Free energy of the three-level solid-on-solid model on the stacked Lieb lattice

The infinite stacked Lieb lattice has sites A, B and C in each cell (x,y,z). The bonds are A–A(0,0,1), A–B, A–B(−1,0,0), A–C, A–C(0,−1,0), B–B(0,0,1), C–C(0,0,1) and their translates, where a bare letter means cell 0. Each site has a height h = 0 to 2, with steps gᵢⱼ = |hᵢ − hⱼ|, and eᵢ is 1 at either wall (h = 0 or 2) and 0 between them. The Boltzmann weight has a factor (3/4)^gᵢⱼ for each bond and (3/2)^eᵢ for each site. Z sums these weights on a box of N sites with free boundaries. Bound p = lim (ln Z)/N, which is −βf per site.

Bounds are rounded outwards (lower ones down, upper ones up). Gaps and percentages come from the printed numbers.

Give the states 0, 1, 2 independent probabilities (3/10, 2/5, 3/10) on A; (1/3, 1/3, 1/3) on B and C. By Gibbs–Bogoliubov, p is at least any state's entropy plus its mean log weight, here 1.0954 + 2.0281 ln(3/4) + (29/45) ln(3/2), so p ≥ 0.7732.

Order the sites by z, then y, then x, then letter, and write the weight as a product of one factor W per site, which depends on that site and on a few earlier ones, its shield. Summing over the last site turns its W into a number R(shield), and so on backwards, so each site multiplies Z by between min R and max R. Moving a positive factor from some sites in one W to their translates in another leaves p unchanged, and can make R more even. Each site is numbered 0, and its shield 1, 2, … is the first k of its list, but always includes those before the semicolon, with which it interacts.
A: B(−1,0,0), C(0,−1,0), A(0,0,−1); C(0,0,−1), B(0,0,−1), C(1,−1,0), A(0,1,−1), A(1,0,−1)
B: A, B(0,0,−1); C(1,−1,0), A(1,0,−1), C(1,0,−1), B(1,0,−1), C(2,−1,0), A(1,1,−1)
C: A, C(0,0,−1); A(0,1,−1), B(0,1,−1), C(0,1,−1), B(−1,1,−1), C(−1,0,0), A(1,1,−1)
Shield states are listed up to reflecting the heights.

With nothing moved, only the sites that interact with site 0 matter.
A: W = (3/4)^(g₀₁ + g₀₂ + g₀₃) · (3/2)^e₀, so R(000) = 1.500 + 0.422 + 0.267 = 2.189, R(001) = R(010) = R(100) = 1.12500 + 0.56250 + 0.35596 ≈ 2.043, R(002) = R(020) = R(022) = 0.8438 + 0.4219 + 0.4746 ≈ 1.740, R(011) = R(101) = R(110) = 0.8438 + 0.7500 + 0.4746 ≈ 2.068, R(012) = R(021) = R(102) = 2×0.6328 + 0.5625 ≈ 1.828, R(111) = 2×0.633 + 1 = 2.266.
B: W = (3/4)^(g₀₁ + g₀₂) · (3/2)^e₀, so R(00) = 3/2 + 9/16 + 243/512 = 1299/512, R(01) = R(10) = 9/8 + 3/4 + 81/128 = 321/128, R(02) = 2×27/32 + 9/16 = 9/4, R(11) = 2×27/32 + 1 = 43/16.
C: W = (3/4)^(g₀₁ + g₀₂) · (3/2)^e₀, so R(00) = 3/2 + 9/16 + 243/512 = 1299/512, R(01) = R(10) = 9/8 + 3/4 + 81/128 = 321/128, R(02) = 2×27/32 + 9/16 = 9/4, R(11) = 2×27/32 + 1 = 43/16.
Hence, rounding outwards, 1.740 × 9/4 × 9/4 ≤ e^(3p) ≤ 2.266 × 43/16 × 43/16, and 0.725 ≤ p ≤ 0.932.

At k = 2, move factors from 1 of A to 0 of B; 1 of B to 0 of A and 1 of C to 0 of A.
A: W = (3/4)^(g₀₁ + g₀₂ + g₀₃) · (3/2)^e₀ · (10/9)^(−e₀ + e₁) · (10/11)^e₀, so R(000) = 1.3636 + 0.4688 + 0.2427 ≈ 2.075, R(001) = R(010) = 1.971, R(002) = R(020) = R(022) = 1.667, R(011) = 2.032, R(012) = R(021) = 1.776, R(100) = 1.774, R(101) = R(110) = 1.829, R(102) = 2×0.5178 + 0.5625 ≈ 1.598, R(111) = 2.036.
B: W = (3/4)^(g₀₁ + g₀₂) · (3/2)^e₀ · (9/10)^(e₀ − e₁), so R(00) = 3/2 + 5/8 + 243/512 = 1331/512, R(01) = 9/8 + 5/6 + 81/128 = 995/384, R(02) = 2×27/32 + 5/8 = 37/16, R(10) = 81/80 + 3/4 + 729/1280 = 597/256, R(11) = 2×243/320 + 1 = 403/160.
C: W = (3/4)^(g₀₁ + g₀₂) · (3/2)^e₀ · (11/10)^e₁, so R(00) = 1.650 + 0.619 + 0.522 = 2.791, R(01) = 1.238 + 0.825 + 0.696 = 2.759, R(02) = 2×0.928 + 0.619 = 2.475, R(10) = 1.125 + 0.750 + 0.633 = 2.508, R(11) = 2×0.844 + 1 = 2.688.
Hence, rounding outwards, 1.598 × 37/16 × 2.475 ≤ e^(3p) ≤ 2.076 × 1331/512 × 2.791, and 0.737 ≤ p ≤ 0.905.

At k = 4, move factors from 2 of B to 0 of B; 1 of C to 0 of A; 2 of C to 0 of C; 1,2 of A to 0,3 of B; 1,3 of A to 0,4 of B; 2,3 of A to 0,3 of C and 1,2 of C to 0,4 of A.
A: W = (3/4)^(g₀₁ + g₀₂ + g₀₃) · (3/2)^e₀ · (25/26)^e₀ · (19/18)^(g₁₂ + g₁₃ + g₂₃) · (19/20)^g₀₄. The 41 sums run from R(0002) = 1.3017 + 0.4008 + 0.2567 ≈ 1.959 to R(0111) = 0.8587 + 0.8356 + 0.4830 ≈ 2.177.
B: W = (3/4)^(g₀₁ + g₀₂) · (3/2)^e₀ · (10/11)^(e₀ − e₂) · (18/19)^(g₀₃ + g₀₄). The 41 sums run from R(0202) = 2×0.7573 + 0.5553 ≈ 2.070 to R(0000) = 1.5000 + 0.5553 + 0.3823 ≈ 2.438.
C: W = (3/4)^(g₀₁ + g₀₂) · (3/2)^e₀ · (26/25)^e₁ · (18/19)^(e₀ − e₂ + g₀₃) · (20/19)^g₁₂. The 41 sums run from R(1100) = 0.7993 + 0.9474 + 0.7174 ≈ 2.464 to R(0000) = 1.560 + 0.585 + 0.443 = 2.588.
Hence, rounding outwards, 1.959 × 2.069 × 2.464 ≤ e^(3p) ≤ 2.178 × 2.438 × 2.589, and 0.767 ≤ p ≤ 0.874.

Next, arbitrary moved factors are optimized for each side separately, the lower one by a local search. The upper bound is then the Markov entropy decomposition, which replaces the entropy per site by that of a site given its shield. Gaps are relative to Δ = p − 0.7722, the gain over uniformly random states, which is 0.0534 at the midpoint of the best bounds.
k | shield states | p ≥ | p ≤ | gap/Δ | time
2 | 24 | 0.780 | 0.896 | 217% | 0.2 s
3 | 42 | 0.789 | 0.870 | 152% | 0.2 s
4 | 123 | 0.805 | 0.852 | 88% | 0.3 s
5 | 366 | 0.814 | 0.837 | 43% | 0.5 s
6 | 1,095 | 0.817 | 0.834 | 32% | 1 s
7 | 3,282 | 0.819 | 0.833 | 26% | 5 s
8 | 9,843 | 0.8205 | 0.8306 | 19% | 37 s

Adding B(0,0,−1) for A, C(1,0,−1) for B and C(0,1,−1) for C at k = 5 divides the gap by 2.0, while adding A(0,1,−1) for A, C(2,−1,0) for B and C(−1,0,0) for C at k = 7 removes 18% of it. The Bethe approximation, 0.8220, is not excluded by the bounds. At k = 5, the upper bound is 0.932 with nothing moved, 0.896 with one-site factors, 0.838 with pairs and 0.837 with triples, as with all factors.

The local distribution that attains the k = 8 upper bound has, uncertified, ⟨gᵢⱼ⟩ = 0.700 and ⟨eᵢ⟩ = 0.701, against 0.869 and 0.644 in the product state. With the weight (3/2)^(eᵢ) changed to w^(eᵢ), the bounds on p are these.
w | product state ≥ | k = 5 ≥ | k = 5 ≤
8/7 | 0.609 | 0.642 | 0.658
5/4 | 0.660 | 0.696 | 0.714
4/3 | 0.698 | 0.736 | 0.756
3/2 | 0.773 | 0.814 | 0.837
5/3 | 0.843 | 0.887 | 0.913
2 | 0.973 | 1.020 | 1.052
3 | 1.305 | 1.347 | 1.388